An exciton in a polarizable monolayer in a magnetic field

The Rytova–Keldysh attraction with screening length r₀ = 5 is v = ∫₀^∞ e^(−t) dt/√(r² + 25t²). In excitonic units the relative motion in the continuum plane has H = −½∇² + V, with V = −v + 0.0002r² for equal masses and zero pseudomomentum in a field B = 0.04. Enclose E, the lowest level with angular momentum m = 2.

Bounds are rounded outwards (lower ones down, upper ones up), and coefficients so as to lower each tangent and raise the parabola. Gaps and percentages come from the printed numbers.

On radial functions, with measure r dr, H = −½(d²/dr² + (1/r)d/dr) + 2/r² + V. Near 0, v ≈ 0.2 ln(5.615/r) + 0.04r, and far out v ≈ 1/r − 25/r³. Since V ≥ −1/r, the Coulomb level with no nodes, n = 5/2, gives E ≥ −1²/(2·2.5²) = −2/25. V is convex in 1/r, so it lies above its tangent at r = 7.4, 0.0086 − 0.8156/r. Hence E ≥ 0.0086 − 0.8156²/(2·2.5²) ≥ −0.0447. V is concave in r², so it lies below the parabola −0.1354 + 0.0006858r² that touches at r = 9. Its frequency is ω = √0.0013716, so E ≤ −0.1354 + 3ω ≤ −0.0242.

The positive function ψ = r² (r + 25)^(18.75) exp(−0.9r) has
  Hψ/ψ = V − 0.405 + 0.375/r + 18.75/(r + 25) − 166.40625/(r + 25)².
Interval arithmetic shows that this exceeds −0.036 everywhere, so by Barta's theorem E does too.
Some values, each from the unrounded v:
r | r·v | V | tangent | parabola | Hψ/ψ
0.3 | 0.179 | −0.597 | −2.71 | −0.135 | 0.729
0.8 | 0.334 | −0.418 | −1.01 | −0.135 | 0.123
2 | 0.538 | −0.268 | −0.399 | −0.133 | −0.0195
4 | 0.705 | −0.173 | −0.195 | −0.124 | −0.0355
6 | 0.793 | −0.125 | −0.127 | −0.111 | −0.0357
8 | 0.846 | −0.0929 | −0.0934 | −0.0915 | −0.0357
10 | 0.881 | −0.0681 | −0.0730 | −0.0668 | −0.0357
20 | 0.955 | 0.0323 | −0.0322 | 0.139 | −0.0195
40 | 0.986 | 0.295 | −0.0118 | 0.962 | 0.149

Temple's E ≥ ⟨H⟩ − variance/(ρ − ⟨H⟩) needs a floor ρ under all but one level of m = 2. The tangent at r = 10, with n = 7/2, gives 0.0455 − 1.137²/(2·3.5²) ≥ −0.0073. That is used as ρ. The trial φ = r² (1 + 0.43r)exp(−0.43r) has Hφ = r² (0.5547 − 0.0397535r)exp(−0.43r) + Vφ, so ⟨H⟩ ≈ 0.0555 − 0.1077 + 0.0175 = −0.0347, the first term being kinetic, with variance 5.38e-5. Subtracting 5.38e-5/0.0274 gives E ≥ −0.0367.

Lehmann's and Ritz's bounds from r² (1 + αr)exp(−αr), with a geometric sequence of α chosen afresh in each row. The moments (uncertified) are Ritz's, and the variance is that of the mixture with the highest Temple bound. Gaps are relative to the last ⟨v⟩.
functions | first α | ratio | ⟨r⟩ | ⟨v⟩ | variance | lower | upper | gap/⟨v⟩ | seconds, given the α
1 | 0.43 | – | 8.77 | 0.108 | 5.4e-5 | −0.0367 | −0.0347 | 0.018 | 0.008
2 | 0.33 | 1.2 | 8.48 | 0.110 | 1.8e-5 | −0.03579 | −0.03516 | 0.0057 | 0.009
3 | 0.54 | 1.2 | 8.43 | 0.110 | 7.4e-6 | −0.03550 | −0.03526 | 0.0022 | 0.01
5 | 0.4 | 1.2 | 8.44 | 0.110 | 8.0e-7 | −0.035314 | −0.035286 | 2.5e-4 | 0.02
8 | 0.3 | 1.2 | 8.44 | 0.110 | 4.8e-8 | −0.0352928 | −0.0352910 | 1.6e-5 | 0.02
12 | 0.2 | 1.2 | 8.44 | 0.110 | 5.5e-10 | −0.035291226 | −0.035291205 | 1.9e-7 | 0.03

So −0.035291226 ≤ E ≤ −0.035291205. Half of the variance comes from r < 16 with one function, and from r < 14 with 12. Relative to ⟨v⟩, the earlier lower bounds fall short of the best upper one by 41% (Coulomb), 8.6% (tangent) and 0.64% (Barta).

Some low levels:
m, level | tangent | parabola | lower | upper
0, 1 | −0.2622 | −0.1561 | −0.21037 | −0.21035
1, 1 | −0.1033 | −0.0692 | −0.08998 | −0.08997
0, 2 | −0.1033 | −0.0242 | −0.06111 | −0.06109
2, 1 | −0.0447 | −0.0242 | −0.03530 | −0.03529
1, 2 | −0.0447 | 0.0088 | −0.01671 | −0.01670
0, 3 | −0.0447 | 0.0372 | 0.00396 | 0.00399
So 2p lies at least 0.0288 below 2s.